Sums of squares for the O'Brien–Fendley chain

Each site n ∈ ℤ has a spin ½, with Pauli matrices Xₙ, Yₙ, Zₙ, and

H = Σₙ [−XₙXₙ₊₁ − Zₙ + 0.25 (ZₙXₙ₊₁Xₙ₊₂ + XₙXₙ₊₁Zₙ₊₂)].

Bound the ground-state energy per site, e, by writing H as a constant plus squares.

Bounds are rounded outwards (lower ones down, upper ones up), but values after ≈ are rounded to the nearest. Gaps come from the printed numbers.

Term by term, e ≥ −2.5. Anticommuting terms do better, with a term shared among its translates where that helps: (−X₁X₂ + 0.25Z₁X₂X₃ − Z₂)² = 2.0625 and ((1/12)X₁X₂Z₃ + (1/12)X₂X₃Z₄ + (1/12)X₃X₄Z₅)² = 1/48, so e ≥ −√2.0625 − √(1/48) ≥ −1.581.

A square A†A has a nonnegative mean, and a Pauli string's lies in [−1, 1]. Write ≃ for equality once summed over translates.
A = 9 − 8Z₃ − 6X₃X₄ + 2X₁X₂Z₃ has A†A = 185 − 144Z₃ − 32X₁X₂ − 108X₃X₄ + 36X₁X₂Z₃ ≃ 185 − 144Z₁ − 140X₁X₂ + 36X₁X₂Z₃.
The summand of H is then ≃ (1/144) A†A − 185/144 − (1/36) X₁X₂ + (1/4) Z₁X₂X₃, so e ≥ −185/144 − 1/36 − 1/4 = −25/16 ≈ −1.5625.

A better choice:
B = 12 − 10Z₃ − X₁X₂ − 9X₃X₄ + 3X₁X₂Z₃ + 2Z₂X₃X₄ has B†B = 339 − 36Z₂ − 246Z₃ − 84X₁X₂ − 216X₃X₄ + 92X₁X₂Z₃ + 48Z₂X₃X₄ + 18X₁X₂X₃X₄ + 12X₁Y₂Y₃X₄ ≃ 339 − 282Z₁ − 300X₁X₂ + 92X₁X₂Z₃ + 48Z₁X₂X₃ + 18X₁X₂X₃X₄ + 12X₁Y₂Y₃X₄.
C = 7 − 6Z₂ + 5X₁X₂ − 11X₃X₄ − 5X₁X₂Z₃ + 8Z₂X₃X₄ has C†C = 320 − 260Z₂ − 50Z₃ + 70X₁X₂ − 250X₃X₄ − 70X₁X₂Z₃ + 244Z₂X₃X₄ − 110X₁X₂X₃X₄ − 80X₁Y₂Y₃X₄ ≃ 320 − 310Z₁ − 180X₁X₂ − 70X₁X₂Z₃ + 244Z₁X₂X₃ − 110X₁X₂X₃X₄ − 80X₁Y₂Y₃X₄.
The summand of H is then ≃ 0.00306 B†B + 0.00045 C†C − 1.18134 + 0.00242 Z₁ − 0.001 X₁X₂ − 0.00002 X₁X₂Z₃ − 0.00668 Z₁X₂X₃ − 0.00558 X₁X₂X₃X₄ − 0.00072 X₁Y₂Y₃X₄, so e ≥ −1.19776, after subtracting the sizes of the leftover strings.

A better choice:
D = 7 − 2Z₂ − 4Z₃ − 4X₁X₂ − 2X₂X₃ + 3X₁X₂Z₃ has D†D = 98 − 28Z₂ − 80Z₃ − 80X₁X₂ − 28X₂X₃ + 16Z₂Z₃ + 16X₁X₃ + 74X₁X₂Z₃ ≃ 98 − 108Z₁ − 108X₁X₂ + 16Z₁Z₂ + 16X₁X₃ + 74X₁X₂Z₃.
E = 7 − 4Z₁ − 2Z₂ − 2X₁X₂ − 4X₂X₃ + 3Z₁X₂X₃ has E†E = 98 − 80Z₁ − 28Z₂ − 28X₁X₂ + 16Z₁Z₂ − 80X₂X₃ + 16X₁X₃ + 74Z₁X₂X₃ ≃ 98 − 108Z₁ − 108X₁X₂ + 16Z₁Z₂ + 16X₁X₃ + 74Z₁X₂X₃.
F = 10Z₂ − 11Z₃ + 11X₂X₃ − 10X₃X₄ + 7X₁X₂Z₃ − 7X₂X₃Z₄ has F†F = 540 − 154Z₄ − 154X₁X₂ − 220Z₂Z₃ − 220X₂X₄ − 200Z₂X₃X₄ ≃ 540 − 154Z₁ − 154X₁X₂ − 220Z₁Z₂ − 220X₁X₃ − 200Z₁X₂X₃.
The summand of H is then ≃ 0.0034 D†D + 0.005 E†E + 0.00061 F†F − 1.1526 + 0.00114 Z₁ + 0.00114 X₁X₂ − 0.0002 Z₁Z₂ − 0.0002 X₁X₃ − 0.0016 X₁X₂Z₃ + 0.002 Z₁X₂X₃, so e ≥ −1.15888, after subtracting the sizes of the leftover strings.

Matrix-product states of bond dimension χ give e ≤ −1.1037 (χ = 2), −1.1049 (χ = 4) and −1.1051 (χ = 8 to 32). From its unrounded means, the best has ⟨D†D⟩ = 2.52, ⟨E†E⟩ = 2.52 and ⟨F†F⟩ = 40.8. With their weights these contribute 0.0086 + 0.0126 + 0.0249 = 0.0461 to its excess of about 0.0538 over −1.15888, and the leftover strings the rest. The best product state found has −1.0741, which puts the correlation energy at about 0.0310. Gaps to −1.1051 below are fractions of that.

A semidefinite program finds the best squares built from all strings, of limited length, in a window of sites, with leftover terms of H bounded by their size:

most factors | most sites spanned | window | strings | e ≥ | gap | time
1 | 1 | 4 | 13 | −1.832 | 23× | 0.02 s
1 | 1 | 12 | 37 | −1.811 | 23× | 0.02 s
2 | 2 | 4 | 40 | −1.142 | 119% | 0.02 s
2 | 2 | 10 | 112 | −1.124 | 61% | 0.1 s
2 | 3 | 6 | 100 | −1.121 | 51% | 0.1 s
3 | 3 | 4 | 112 | −1.142 | 119% | 0.08 s
3 | 3 | 6 | 208 | −1.121 | 51% | 0.6 s
2 | 3 | 10 | 184 | −1.1119 | 22% | 0.6 s
3 | 3 | 8 | 304 | −1.1137 | 28% | 4 s
3 | 4 | 6 | 397 | −1.121 | 51% | 2 s

So −1.1119 ≤ e ≤ −1.1051. The lower bound comes from the row (2, 3, 10), by a separate certificate that is not printed. The row (2, 3, 10) falls from −1.1119 to −1.1141 when the squares may not use Yₙ anywhere, −1.1139 without Xₙ, −1.1125 without XₙXₙ₊₂, −1.1124 without XₙXₙ₊₁, −1.1121 without XₙYₙ₊₁, −1.1121 without YₙXₙ₊₁, −1.1121 without ZₙXₙ₊₁ and −1.1121 without the identity. Other strings, which it uses no more than these, were not tested.

uncertified mean | best row's optimum | trial state
XₙXₙ₊₁ | 0.647 | 0.629
Zₙ | 0.618 | 0.629
ZₙXₙ₊₁Xₙ₊₂ | 0.306 | 0.306
XₙXₙ₊₁Zₙ₊₂ | 0.306 | 0.306
ZₙZₙ₊₁ | 0.548 | 0.555
XₙXₙ₊₂ | 0.584 | 0.556